Ising model on the hcp lattice, with J₁, J₁′, J₂, J₃, J₄ and J₆

The infinite hcp lattice consists of the integer points (x, y, z) with x − y ≡ 0 mod 3 for even z and x − y ≡ 1 mod 3 for odd z, with metric R² = x² + xy + y² + 2z². Each site has a spin σ = ±1, and H = Σ J σᵢσⱼ, counting each pair once, with couplings labelled by symmetry class.

class | R² | example | pairs per site
1 | 3 | (0,0,0) to (1,1,0), Δz = 0 | 3
1′ | 3 | (0,0,0) to (1,0,1), Δz = ±1 | 3
2 | 6 | (0,0,0) to (0,2,1) | 3
3 | 8 | (0,0,0) to (0,0,2) | 1
4 | 9 | (0,0,0) to (2,1,1), Δz = ±1 | 6
6 | 12 | (0,0,0) to (2,2,0) | 3

Bound the ground-state energy per site, E₀, for (J₁, J₁′, J₂, J₃, J₄, J₆) = (10, 4, 5, −4, 1, 4), (5, 4, −1, 5, −1, 5), (4, 1, 2, −1, −4, 4) and (4, 1, −1, −4, 1, 3).

With spatial averages C = ⟨σᵢσⱼ⟩, the energy per site is E = 3J₁C₁ + 3J₁′C₁′ + 3J₂C₂ + J₃C₃ + 6J₄C₄ + 3J₆C₆. An inequality that holds in every state of a small cluster can be averaged over all the cluster's symmetry images. That makes it a linear constraint on these moments in any configuration, periodic or not. Below, a, b, c, … are the values on a cluster's sites, in order, and brackets give the classes of their pairs. Each step adds a constraint that the last optimum violates, and minimizes E again. The steps were picked from a wider search, with the final certificate known.

For (10, 4, 5, −4, 1, 4), E = 30C₁ + 12C₁′ + 15C₂ − 4C₃ + 6C₄ + 12C₆. Term by term, E ≥ −79 at the moments (C₁, C₁′, C₂, C₃, C₄, C₆) = (−1, −1, −1, 1, −1, −1).
On the equilateral triangle a (0,0,0), b (1,1,0), c (−1,2,0) [all pairs in class 1], ⟨(a+b+c)²⟩ = 3 + 6C₁ ≥ 1, as the sum is odd, so L₁ = 1 + 3C₁ ≥ 0. It was −2 at the last optimum; now linear programming gives E ≥ −59 at (−1/3, −1, −1, 1, −1, −1).
On the right triangle a (0,0,0), b (2,2,0), c (0,2,1) [ac, bc in class 2; ab in 6], (a+b+c)² ≥ 1 gives L₂ = 1 + 2C₂ + C₆ ≥ 0. It was −2; now E ≥ −44 at (−1/3, −1, 0, 1, −1, −1).
On (0,0,0), (1,1,0), (1,0,1) [ab in 1; ac, bc in 1′], (a+b+c)² ≥ 1 gives L₃ = 1 + C₁ + 2C₁′ ≥ 0. It was −4/3; now E ≥ −36 at (−1/3, −1/3, 0, 1, −1, −1).
On (0,0,0), (−1,2,0), (2,1,1) [ab in 1; ac, bc in 4], (a+b+c)² ≥ 1 gives L₄ = 1 + C₁ + 2C₄ ≥ 0. It was −4/3; now E ≥ −32 at (−1/3, −1/3, 0, 1, −1/3, −1).
On (4,−2,0), (0,0,0), (2,2,0) [all pairs in class 6], (a+b+c)² ≥ 1 gives L₅ = 1 + 3C₆ ≥ 0. It was −2; now E ≥ −29 at (−1/3, −1/3, −1/3, 1, −1/3, −1/3).
On a (2,−1,0), b (0,0,0), c (1,1,0), d (2,1,1), e (0,2,1) [ab, ac, bc, de in 1; cd, ce in 1′; ad, be in 2; ae, bd in 4], ⟨(a+b+c+d+e)²⟩ = 5 + 8C₁ + 4C₁′ + 4C₂ + 4C₄ ≥ 1, so L₆ = 1 + 2C₁ + C₁′ + C₂ + C₄ ≥ 0. It was −2/3; now E ≥ −25 at (−1/3, −1/3, −1/3, 1, 1/3, −1/3).
On a (0,0,0), b (1,1,0), c (−1,2,0), d (1,0,1), e (0,2,1) [ab, ac, bc, de in 1; ad, bd, be, ce in 1′; ae, cd in 2], ⟨(a+b+c+d+e)²⟩ = 5 + 8C₁ + 8C₁′ + 4C₂ ≥ 1, so L₇ = 1 + 2C₁ + 2C₁′ + C₂ ≥ 0. It was −2/3; now E ≥ −23 at (−1/3, 0, −1/3, 1, 0, −1/3).
The certificate is E + 23 = 4L₁ + 3L₂ + 3L₅ + 6L₆ + 3L₇ + 4(1 − C₃), in which no term is negative. From above, a search of periodic cells suggests σ = −1 only where x + y + 4z ≡ 0, 1, 3, 6 mod 8 (16-site cell). Per cell 32 of 48, 24 of 48, 32 of 48, 0 of 16, 48 of 96 and 32 of 48 pairs are antiparallel, which matches the optimum, so E₀ = −23.
Relative to the ordering energy (a uniformly random configuration’s energy minus this one’s), 23, the gap went 243%, 157%, 91%, 57%, 39%, 26%, 8.7%, 0, and dropping one constraint reopens it to 35% (L₁), 17% (L₂), 26% (L₅), 8.7% (L₆) or 8.7% (L₇). For general couplings the multipliers are J₁ − J₁′ − 2J₄ on L₁, (6J₂ − 3J₁′ − 6J₄)/4 on L₂, (J₁′ − 2J₂ + 2J₄ + 4J₆)/4 on L₅, 6J₄ on L₆, (3J₁′ − 6J₄)/2 on L₇ and −J₃ on (1 − C₃). Varying J₆ alone, the proof holds for J₆ ≥ 1. Below 1 the structure is beaten by σ = −1 only where x + y + z ≡ 0 mod 2 (4-site cell), with moments (−1/3, 1/3, −1, 1, 1/3, 1).

For (5, 4, −1, 5, −1, 5), E = 15C₁ + 12C₁′ − 3C₂ + 5C₃ − 6C₄ + 15C₆. With L₁ to L₇, E ≥ −28 at (−1/3, −1/3, 1, −1, 1, −1/3).
On (0,0,0), (2,1,1), (0,0,2) [ac in 3; ab, bc in 4], (a−b+c)² ≥ 1 gives L₈ = 1 + C₃ − 2C₄ ≥ 0. It was −2; now E ≥ −22 at (−1/3, −1/3, 1, −1, 0, −1/3).
On (0,0,0), (0,2,1), (0,0,2) [ab, bc in 2; ac in 3], (a−b+c)² ≥ 1 gives L₉ = 1 − 2C₂ + C₃ ≥ 0. It was −2; now E ≥ −56/3 at (−1/3, −1/3, 1/3, −1/3, 1/3, −1/3).
On the triangular bipyramid a (1,0,−1), b (2,−1,0), c (0,0,0), d (1,1,0), e (1,0,1) [bc, bd, cd in 1; ab, ac, ad, be, ce, de in 1′; ae in 3], ⟨(a+b+c+d+e)²⟩ = 5 + 6C₁ + 12C₁′ + 2C₃ ≥ 1, so L₁₀ = 2 + 3C₁ + 6C₁′ + C₃ ≥ 0. It was −4/3; now E ≥ −18 at (−1/3, −1/3, 1, 1, 1, −1/3).
On a (0,0,0), b (1,0,1), c (2,1,1), d (0,2,1), e (0,0,2) [bc, bd, cd in 1; ab, be in 1′; ad, de in 2; ae in 3; ac, ce in 4], ⟨(b+c+d−a−e)²⟩ = 5 + 6C₁ − 4C₁′ − 4C₂ + 2C₃ − 4C₄ ≥ 1, so L₁₁ = 2 + 3C₁ − 2C₁′ − 2C₂ + C₃ − 2C₄ ≥ 0. It was −4/3; now E ≥ −16 at (−1/3, −1/3, 1/3, 1, 1, −1/3).
On a (1,0,−1), b (1,1,0), c (2,2,0), d (0,3,0), e (1,0,1) [bc, bd, cd in 1; ab, be in 1′; ae in 3; ac, ad, ce, de in 4], ⟨(b+c+d−a−e)²⟩ = 5 + 6C₁ − 4C₁′ + 2C₃ − 8C₄ ≥ 1, so L₁₂ = 2 + 3C₁ − 2C₁′ + C₃ − 4C₄ ≥ 0. It was −4/3; now E ≥ −15 at (−1/3, −1/3, 2/3, 1, 2/3, −1/3).
The certificate is E + 15 = 5L₅ + (11/4)L₁₀ + (3/2)L₁₁ + (3/4)L₁₂. Take σ = −1 only where 5x + y + 3z ≡ 0, 2, 5, 9 mod 12 (8-site cell). Per cell 16 of 24, 12 of 24, 12 of 24, 8 of 8, 24 of 48 and 16 of 24 pairs are antiparallel, and the moments are (−1/3, 0, 0, −1, 0, −1/3), so E₀ = −15.
Relative to the ordering energy, 15, the gap went 87%, 47%, 24%, 20%, 6.7%, 0, and dropping one constraint reopens it to 67% (L₅), 24% (L₁₀), 6.7% (L₁₁) or 6.7% (L₁₂). The simpler choice of σ = −1 only where 2x − z ≡ 0, 3, 5 mod 6 (6-site cell) has moments (−1/3, −1/9, −1/9, −1/3, −1/9, −1/3), so the certificate's nonzero terms are L₁₁ = 4/3 and L₁₂ = 4/3, and it lies (3/2)·(4/3) + (3/4)·(4/3) = 3 above the lower bound.

For (4, 1, 2, −1, −4, 4), E = 12C₁ + 3C₁′ + 6C₂ − C₃ − 24C₄ + 12C₆. With L₁ to L₁₂, E ≥ −157/5 at (1/15, −2/5, −1/3, 1, 1, −1/3).
On (−2,1,0), (0,3,0), (1,0,1) [ac, bc in 4; ab in 6], (a+b−c)² ≥ 1 gives L₁₃ = 1 − 2C₄ + C₆ ≥ 0. It was −4/3; now E ≥ −98/5 at (−1/3, 1/15, −7/15, 1, 7/15, −1/15).
On the sites of L₄, (a+b−c)² ≥ 1 gives L₁₄ = 1 + C₁ − 2C₄ ≥ 0. It was −4/15; now E ≥ −19 at (−1/3, 0, −1/3, 1, 1/3, −1/3).
On a (2,−1,0), b (0,0,0), c (3,0,0), d (1,1,0), e (−1,2,0), f (2,2,0), g (0,3,0), k (3,−1,1), l (1,0,1), m (−1,1,1), o (2,1,1), p (0,2,1), r (1,3,1), add these lines, whose means follow the arrows:
  4(kl + ko + lm + mp + or + pr) + 2(lo + lp + op) + ac + be + fg − 2(ab + cf + eg) → 27C₁
  4(dl + do + dp) + ak + bm + ck + em + fr + gr → 18C₁′
  4(dk + dm + dr) + 2(ao + bp + cl + el + fp + go) → 24C₂
  −(am + bk + cr + er + fk + gm) − 2(ap + bo + cp + eo + fl + gl) → −18C₄
  3(km + kr + mr) + ag + bf + ce → 12C₆
  2(kp + lr + mo) − (ae + af + bc + bg + cg + ef) → 0, in a further class 4′, with R² = 9
Over 2¹³ states the least sum is −21, so L₁₅ = 7 + 9C₁ + 6C₁′ + 8C₂ − 6C₄ + 4C₆ ≥ 0. It was −2; now E ≥ −18 at (−1/3, 1/3, −1/3, 1, 1/3, −1/3).
On a (4,−2,0), b (2,−1,0), c (0,0,0), d (3,0,0), e (−2,1,0), f (1,1,0), g (−1,2,0), k (2,2,0), l (0,3,0), m (1,4,0), o (3,−1,1), p (1,0,1), r (−1,1,1), s (2,1,1), t (0,2,1), u (1,3,1), add:
  4(op + os + pr + ps + pt + rt + st + su + tu) − (ab + ad + ce + eg + km + lm) − 2(bc + dk + gl) → 24C₁
  2(fp + fs + ft) + bo + cr + do + gr + ku + lu − (bp + cp + ds + gt + ks + lt) − 2(ao + er + mu) → 0, in class 1′
  2(fo + fr + fu) + bs + ct + dp + gp + kt + ls → 12C₂
  −2(ap + as + br + bt + co + cs + dt + du + ep + et + gs + gu + ko + kp + lp + lr + ms + mt) → −36C₄
  2(ac + ak + be + bl + ck + dg + dm + el + gm + or + ou + ru) → 24C₆
  2(ot + pu + rs) − (bg + bk + cd + cl + dl + gk) → 0, in class 4′
Over 2¹⁶ states the least sum is −24, so L₁₆ = 2 + 2C₁ + C₂ − 3C₄ + 2C₆ ≥ 0. It was −2/3; now E ≥ −278/17 at (−3/17, −5/17, −1/17, 1, 7/17, −3/17).
On a cluster of 16 sites, optimized weights (not listed), checked on all 2¹⁶ states, give L₁₇ = 20 + 29C₁ + 20C₁′ + 18C₂ − 18C₄ + 11C₆ ≥ 0. It was −24/17; now E ≥ −470/29 at (−3/29, −5/29, −7/29, 1, 13/29, −3/29).
The certificate is E + 470/29 = (129/29)L₁₃ + (105/58)L₁₄ + (9/58)L₁₅ + (84/29)L₁₆ + (3/29)L₁₇ + (1 − C₃). Take σ = −1 only where y + 2z ≡ 0, 1 mod 4 (8-site cell). Per cell 16 of 24, 16 of 24, 8 of 24, 0 of 8, 16 of 48 and 16 of 24 pairs are antiparallel, and the moments are (−1/3, −1/3, 1/3, 1, 1/3, −1/3), so −470/29 ≤ E₀ ≤ −16. The gap, (9/58)·(4/3) = 6/29, comes from L₁₅ = 4/3. The search did not close it.
Relative to the ordering energy, 16, the gap went 96%, 23%, 19%, 13%, 2.2%, 1.3%, and dropping one constraint widens it to 38% (L₁₃), 6.6% (L₁₄), 1.9% (L₁₅), 13% (L₁₆) or 2.2% (L₁₇). The simpler choice of σ = +1 only where y ≡ 0 mod 3 (6-site cell) has moments (−1/3, 1/9, 1/9, 1, 1/9, −1/3), so the certificate's nonzero terms are L₁₃ = 4/9, L₁₄ = 4/9, L₁₅ = 32/9, L₁₆ = 4/9 and L₁₇ = 80/9, and it lies (129/29)·(4/9) + (105/58)·(4/9) + (9/58)·(32/9) + (84/29)·(4/9) + (3/29)·(80/9) = 482/87 above the lower bound.

For (4, 1, −1, −4, 1, 3), E = 12C₁ + 3C₁′ − 3C₂ − 4C₃ + 6C₄ + 9C₆. With L₁ to L₁₇, E ≥ −17 at (−1/3, −1/3, 1, 1, −1/3, −1/3).
On the sites of L₂, (a+b−c)² ≥ 1 gives L₁₈ = 1 − 2C₂ + C₆ ≥ 0. It was −4/3; now E ≥ −15 at (−1/3, −1/3, 1/3, 1, −1/3, −1/3).
On a (0,0,0), b (1,1,0), c (−1,2,0), d (0,−1,1), e (2,1,1) [ab, ac, bc in 1; ad, be in 1′; ae, bd, cd, ce in 4; de in 6], ⟨(a+b+c+d+e)²⟩ = 5 + 6C₁ + 4C₁′ + 8C₄ + 2C₆ ≥ 1, so L₁₉ = 2 + 3C₁ + 2C₁′ + 4C₄ + C₆ ≥ 0. It was −4/3; now E ≥ −13 at (−1/3, −1/3, 1/3, 1, 0, −1/3).
On a (4,−2,0), b (2,−1,0), c (0,0,0), d (3,0,0), e (−2,1,0), f (−1,2,0), g (2,2,0), k (0,3,0), l (1,4,0), m (3,−1,1), o (1,0,1), p (−1,1,1), r (2,1,1), s (0,2,1), t (1,3,1), add:
  4(mo + mr + op + ps + rt + st) + 2(ab + ad + bc + ce + dg + ef + fk + gl + kl) + or + os + rs → 45C₁
  4(am + bo + co + dr + ep + fs + gr + ks + lt) + 2(bm + cp + dm + fp + gt + kt) → 48C₁′
  −(br + cs + do + fo + gs + kr) → −6C₂
  4(bp + cm + dt + ft + gm + kp) + 2(ao + ar + bs + cr + ds + eo + es + fr + go + ko + lr + ls) → 48C₄
  3(bk + cg + df) + 2(ac + ag + be + dl + ek + fl + mp + mt + pt) → 27C₆
Over 2¹⁵ states the least sum is −34, so L₂₀ = 34 + 45C₁ + 48C₁′ − 6C₂ + 48C₄ + 27C₆ ≥ 0. It was −8, but (−1/3, 0, 1/3, 1, −1/6, −1/3) still reaches −13.
On the sites of L₁₅, add:
  6(kl + ko + lm + mp + or + pr) + 4(lo + lp + op) − 2(ac + be + fg) → 42C₁
  2(al + bl + co + ep + fo + gp) − 4(dl + do + dp) → 0, in class 1′
  −3(ao + bp + cl + el + fp + go) − 4(dk + dm + dr) → −30C₂
  2(am + ap + bk + bo + cp + cr + eo + er + fk + fl + gl + gm) → 24C₄
  6(km + kr + mr) + 3(ag + bf + ce) → 27C₆
  4(kp + lr + mo) − 2(ae + af + bc + bg + cg + ef) → 0, in class 4′
Over 2¹³ states the least sum is −33, so L₂₁ = 11 + 14C₁ − 10C₂ + 8C₄ + 9C₆ ≥ 0. It was −4/3; now E ≥ −139/11 at (−1/3, −1/33, 7/33, 1, −5/33, −1/3).
On a cluster of 18 sites, optimized weights (not listed), checked on all 2¹⁸ states, give L₂₂ = 38 + 57C₁ − 6C₁′ − 30C₂ + 30C₄ + 27C₆ ≥ 0. It was −8/11; now E ≥ −239/19 at (−1/3, −5/57, 5/19, 1, −5/57, −1/3).
The certificate is E + 239/19 = (201/152)L₁ + (30/19)L₅ + (11/152)L₂₀ + (3/152)L₂₁ + (3/38)L₂₂ + 4(1 − C₃). Take σ = −1 only at (0,−3,0), (3,−3,0), (2,−1,0), (0,0,0), (3,0,0), (−1,2,0), (2,2,0), (3,3,0), (1,−3,1), (0,−1,1), (1,0,1), (4,0,1), (0,2,1), (3,2,1), (1,3,1), (0,5,1), with periods (0,0,2), (6,0,0), (−4,8,0) (32-site cell). Per cell 64 of 96, 56 of 96, 32 of 96, 0 of 32, 96 of 192 and 64 of 96 pairs are antiparallel, and the moments are (−1/3, −1/6, 1/3, 1, 0, −1/3), so −239/19 ≤ E₀ ≤ −25/2. The gap, (3/38)·1 = 3/38, comes from L₂₂ = 1. The search did not close it.
Relative to the ordering energy, 25/2, the gap went 36%, 20%, 4.0%, 4.0%, 1.1%, 0.63%, and dropping one constraint widens it to 5.2% (L₁), 17% (L₅), 4.0% (L₂₀), 0.67% (L₂₁) or 1.1% (L₂₂). The simpler choice of σ = −1 only where x + y ≡ 0, 1, 3, 6 mod 8 (16-site cell) has moments (−1/3, 0, 1/3, 1, 0, −1/3), so the certificate's nonzero term is L₂₀ = 8, and it lies (11/152)·8 = 11/19 above the lower bound.

The searches whose results were kept took 6 s.